Saturation field of competing exchange on the stacked deltoidal trihexagonal lattice, J = (1, 0.5, 0.5, 1, −1)

Spins 1/2 sit on the infinite stacked deltoidal trihexagonal lattice (identical layers directly above each other). Its 3D cell has six sites (A, B1 to B3, C1, C2), and B1(−1,1,0) is B1 shifted by (−1,1,0) cells. Each cell's 18 bonds form five symmetry classes:
class 1, J₁ = 1: A–B1, A–B1(−1,1,0), A–B2, A–B2(−1,0,0), A–B3, A–B3(0,1,0) (in a layer, making sheets)
class 2, J₂ = 0.5: B1–C1, B1–C2, B2–C1(0,1,0), B2–C2, B3–C1, B3–C2(−1,0,0) (in a layer, making sheets)
class 3, J₃ = 0.5: B1–B1(0,0,1), B2–B2(0,0,1), B3–B3(0,0,1) (between layers, making chains)
class 4, J₄ = 1: A–A(0,0,1) (between layers, making chains)
class 5, J₅ = −1: C1–C1(0,0,1), C2–C2(0,0,1) (between layers, making chains)
H = Σ J Sᵢ·Sⱼ − h Σ Sᶻᵢ counts each bond once, with ħ = 1. Bound h*, the least h at which the fully polarized state is a ground state.

Bounds are rounded outwards (lower ones down, upper ones up). Gaps come from the printed bounds.

Let p₁, p₂, p₃, p₄, p₅ average the singlet projector Π = 1/4 − S·S by class, and n average ν = 1/2 − Sᶻ. A cell's energy exceeds the polarized state's by −6p₁ − 3p₂ − 1.5 p₃ − p₄ + 2p₅ + 6hn. Since 0 ≤ Πᵢⱼ ≤ νᵢ + νⱼ, and the antiferromagnetic couplings sum to 8 at A, 4 at B1 and 1.5 at C1, h* ≤ 8.

Give a magnon, or one flipped spin, the amplitudes u = 7, −2, −2, −2, 0, 0 on A, B1, B2, B3, C1, C2, changing sign with each step along the third axis. A bond's Π is then (Δu)²/2, and by class Σ(Δu)² is 6 × 9² = 486, 6 × 2² = 24, 3 × 4² = 48, 196 and 0. So h* ≥ (486 + 0.5 × 24 + 0.5 × 48 + 196)/(2 × 61) = 359/61 > 5.885.

This optimized state lies below the polarized one for h under its entry, by interval arithmetic.
state | h* ≥
one magnon, with Bloch phases (0°, 0°, 180°) per cell | 5.896
A search for compact bound states of two, three or four magnons found none that beats one magnon.

Spread the coefficients of −6p₁ − 3p₂ − 1.5 p₃ − p₄ + 2p₅ + 6hn over a cluster to make an operator W, perhaps with added terms whose weights cancel over equivalent places. If W ≥ 0, then summing its symmetry copies shows that no state lies below the polarized one, so h* ≤ h. Here is one of 12 clusters tried with tuned weights, the best trade-off of bound and simplicity in its size range:
I, a class-3 bond with eight of its ten neighbours: B1, B1(0,0,1), C1, C2, C1(0,0,1), C2(0,0,1), A, A(0,0,1), A(1,−1,0), A(1,−1,1)
The table has the best h at which a search by Newton's method certified each, to 0.001, with the number of free weights in brackets.
cluster | sites | equal weights | tuned weights | added pair terms | added three-site terms | gap relative to 5.896 | seconds
I | 10 | 5.898 | none free | none free | none free | 0.034% | 1

At h = 5.9, number the sites of I from 1 to 10 and share out these weights evenly:
Π, class 1, total −6: −6 over 1–7, 1–9, 2–8, 2–10
Π, class 2, total −3: −3 over 1–3, 1–4, 2–5, 2–6
Π, class 3, total −1.5: −1.5 over 1–2
Π, class 4, total −1: −1 over 7–8, 9–10
Π, class 5, total 2: 2 over 3–5, 4–6
ν, A sites, total 5.9: 5.9 over 7, 8, 9, 10
ν, B sites, total 17.7: 17.7 over 1, 2
ν, C sites, total 11.8: 11.8 over 3, 4, 5, 6
With 1 to 6 flipped spins, W's lowest levels are 0.00091, 0.22, 1.3, 2.5, 5.1, 7.7, and no other sector of flipped spins goes below the least of them. Interval Cholesky factorization proves W ≥ 0.00091 outside the polarized state, where it vanishes, so h* ≤ 5.9. The table's 5.898 comes from a separate certificate at that h, with equal weights.

The best upper bound is the table's entry for I with equal weights, whose certificate isn't printed. So 5.896 ≤ h* ≤ 5.898. The two sides are only 0.002 apart.